Quenched free energy of a disordered three-state Potts ladder

Each site of an infinite two-leg ladder has one of three colours. A step adds a rung, with weight u if its colours agree or v if not, times x for each leg along which the colour repeats. Steps are independently of type A with (u, v) = (5, 1) or B with (u, v) = (1, 5), with probabilities 3/4 and 1/4, and x = 2 throughout. Bound γ = lim ⟨ln Z⟩/N = −βf per step.

Bounds are rounded outwards (lower ones down, upper ones up), as are the least and greatest ratios below. Gaps come from the printed numbers.

The state is the last rung, alike or unlike. From the old state (row) to the new (column), the transfer matrices are A = [30 10; 25 11] and B = [6 50; 5 55].

By Jensen, averaging Z itself bounds γ from above: (3/4)A + (1/4)B = [24 20; 20 22] has the characteristic polynomial λ² − 46λ + 128 and top eigenvalue 23 + √401 ≈ 43.0250, so γ ≤ 3.7618. Multiplying each type's matrix by some c > 0 only adds ⟨ln c⟩ to γ, but can improve this annealed bound (Morita). Annealing shifts the types' frequencies to 0.670 and 0.330, and c = (3, 2) counters that. It gives [282 190; 235 209]/4, with eigenvalue (491 + √183929)/8 ≈ 114.9837, and subtracting (3/4) ln 3 + (1/4) ln 2 leaves γ ≤ 3.7476. Such weights on runs of 2, 3 and 4 steps give 3.7472064, 3.7472059 and 3.7472059. From below, ln Z is convex in the entries' logarithms, so each entry may be replaced by its geometric mean: [20.0622 14.9535; 16.7185 16.4488] has eigenvalue 34.1698, and γ ≥ 3.5313.

End the product of matrices with the column e = (1, 1), which doesn't change γ. A step M after the k steps W multiplies Z by a weighted mean of the ratios of WMe's components to We's, whatever came earlier. So the mean logarithms of the least and greatest ratio bound γ.
k = 0: Ae = (40, 36): 36 to 40; Be = (56, 60): 56 to 60. So (3/4) ln 36 + (1/4) ln 56 ≤ γ ≤ (3/4) ln 40 + (1/4) ln 60, or 3.693 ≤ γ ≤ 3.791.
k = 1: AAe = (1560, 1396): 349/9 to 39; ABe = (2280, 2060): 57 to 515/9; BAe = (2040, 2180): 109/3 to 255/7; BBe = (3336, 3580): 417/7 to 179/3. So (9/16) ln(349/9) + (3/16) ln 57 + (3/16) ln(109/3) + (1/16) ln(417/7) ≤ γ ≤ (9/16) ln 39 + (3/16) ln(515/9) + (3/16) ln(255/7) + (1/16) ln(179/3), or 3.7446 ≤ γ ≤ 3.7493.
k = 2: AAAe = (60760, 54356): 38.936 to 1519/39; AABe = (89000, 79660): 2225/39 to 57.064; ABAe = (83000, 74980): 36.398 to 2075/57; ABBe = (135880, 122780): 3397/57 to 59.602; BAAe = (79160, 84580): 38.798 to 1979/51; BABe = (116680, 124700): 2917/51 to 57.202; BBAe = (121240, 130100): 36.340 to 36.343; BBBe = (199016, 213580): 59.657 to 59.660. The unrounded ratios give 3.74708 ≤ γ ≤ 3.74730.
k = 3: AAAAe = (2366360, 2116916): 38.945 to 38.947; AAABe = (3466600, 3101260): 57.053 to 57.055; AABAe = (3239800, 2899780): 36.401 to 36.403; AABBe = (5304200, 4747580): 59.597 to 59.599; ABAAe = (3220600, 2909380): 38.802 to 38.803; ABABe = (4747400, 4288700): 57.197 to 57.198; ABBAe = (4938200, 4462100): 36.342 to 36.343; ABBBe = (8106280, 7324780): 59.657 to 59.658; BAAAe = (3082360, 3293380): 38.938 to 38.939; BAABe = (4517000, 4826300): 57.061 to 57.062; BABAe = (4247000, 4538900): 36.398 to 36.399; BABBe = (6954280, 7432300): 59.601 to 59.602; BBAAe = (4703960, 5047700): 38.798 to 38.799; BBABe = (6935080, 7441900): 57.201 to 57.202; BBBAe = (7232440, 7761700): 36.340 to 36.341; BBBBe = (11873096, 12741980): 59.659 to 59.660. The unrounded ratios give 3.7472004 ≤ γ ≤ 3.7472102.

Gaps are relative to the plain annealed bound's excess over the last row's midpoint, 0.0146.
k | sequences | γ ≥ | γ ≤ | gap | time
3 | 16 | 3.7472004 | 3.7472102 | 0.067% | <0.01 s
4 | 32 | 3.74720557 | 3.74720603 | 0.0032% | <0.01 s
5 | 64 | 3.747205813 | 3.747205835 | 0.00015% | <0.01 s

The periodic chain AABA grows at 3.7398 per step, below γ. Long pure stretches, with eigenvalues (41 + √1361)/2 and (61 + √3401)/2, give 3.7688, above γ.